The monomer–dimer gas on the simple cubic lattice with second neighbours

The infinite simple cubic lattice with second neighbours has a site at each integer (r₁,r₂,r₃). Sites that differ by (1,0,0), (0,1,0) or (0,0,1) share a bond of type 1, and those that differ by (1,−1,0), (1,1,0), (1,0,−1), (1,0,1), (0,1,−1) or (0,1,1) share a bond of type 2. Dimers cover bonds, no two sharing a site, with activity z on type 1 and 2z on type 2, where z = 2. Bound the pressure p = lim (ln Z)/N per site.

Bounds are rounded outwards (lower ones down, upper ones up), and the gaps between them come from the printed numbers.

By Heilmann–Lieb the matching polynomial's roots are real, with squares x ≤ 4×29 = 116, as a path continues along bonds of total weight at most 29. So p is the mean of g(x) = ½ ln(1 + 2x), whose derivatives alternate in sign. By Godsil, ⟨xᵏ⟩ counts closed walks of length 2k on the tree of self-avoiding paths, each outward step weighted by its activity over z.

From any site, the paths of 1, 2, … steps weigh 30, 846, 23334, 636534, and the closed walks of 2, 4, … steps 30, 30² + 6×29 + 12×2×28 = 1746, 30³ + 2×30×846 + 6×29² + 12×2×28² + 23334 = 124956, then 9912090 and 836330100.
With 20 rings of 3 bonds per cell, of total weight 88, the mean first departs from that on the tree of all non-reversing paths at k = 3: 125484 − 6×88 = 124956.

For k = 0, 1, …, the moments mₖ = ⟨xᵏ⟩ begin 1, 30, 1746, 124956, 9912090, 836330100, 73527014460. The means of (116 − x)xᵏ begin 86, 1734, 77580, 4582806, 313472340, 23487277140.

A Gauss, Radau or Lobatto rule replaces the spectrum by a few weighted nodes with the same moments up to order K, fixing none, one or both ends of x's range as nodes. The others are the roots of a polynomial that is orthogonal under the weight which vanishes at those ends. The rule integrates a Hermite interpolant of g, whose remainder has one sign, so rules with a node at 0 give lower bounds and the others upper bounds.
K = 1: Lobatto gives (43/58) g(0) + (15/58) g(116), so p ≥ 0.704.
   Gauss gives g(30), so p ≤ 2.056.
K = 2: Radau gives (47/97) g(0) + (50/97) g(291/5), so p ≥ 1.228.
   Radau gives 0.8974 g(867/43) + (423/4121) g(116) ≈ 1.670 + 0.280, so p ≤ 1.950.
K = 3: Lobatto gives 0.40727 g(0) + 0.54388 g(44.74) + 0.048848 g(116) ≈ 0 + 1.225 + 0.133, so p ≥ 1.358.
   Gauss, from the roots of 47x² − 4032x + 38898, gives 0.7026 g(11.08) + 0.29737 g(74.709) ≈ 1.1039 + 0.7454, so p ≤ 1.850.
K = 4: Radau, from the roots of 19449x² − 2199709x + 47014089, gives 0.3186 g(0) + 0.49334 g(28.61) + 0.18801 g(84.49) ≈ 0 + 1.0025 + 0.4828, so p ≥ 1.485.
   Radau, from the roots of 305427x² − 21633133x + 160660767, gives 0.6257 g(8.430) + 0.3488 g(62.40) + 0.02552 g(116) ≈ 0.902 + 0.843 + 0.070, so p ≤ 1.815.

Gaps are relative to the last row's midpoint, p ≈ 1.67.
K | p ≥ | p ≤ | gap/p
5 | 1.530 | 1.775 | 15%
6 | 1.579 | 1.759 | 11%
These rules and 6 exact moments took 1 s. The Mayer series begins 30 − 1746 + 166608 − 19824180 ≈ −1.966×10⁷, with growing terms. Over a range of z, K = 6 gives:
z | p ≥ | p ≤
1/2 | 1.072 | 1.135
1 | 1.322 | 1.438
2 | 1.579 | 1.759
4 | 1.840 | 2.092
8 | 2.103 | 2.432
20 | 2.451 | 2.886

The covered share of the sites is ρ = ⟨zx/(1 + zx)⟩. Its derivatives in x alternate too, and the rules without the top node are Padé approximants. These are the first few.
ρ ≤ 30z/(1 + 30z) ≤ 0.9837
ρ ≥ 150z/(5 + 291z) ≥ 0.5110
ρ ≤ (1410z + 38898z²)/(47 + 4032z + 38898z²) ≤ 0.9677
ρ ≥ (583470z + 32033316z²)/(19449 + 2199709z + 47014089z²) ≥ 0.6717
K = 6 gives 0.74 ≤ ρ ≤ 0.95. The Bethe approximation, which ignores rings, gives p ≈ 1.6841, and that is not excluded by the bounds.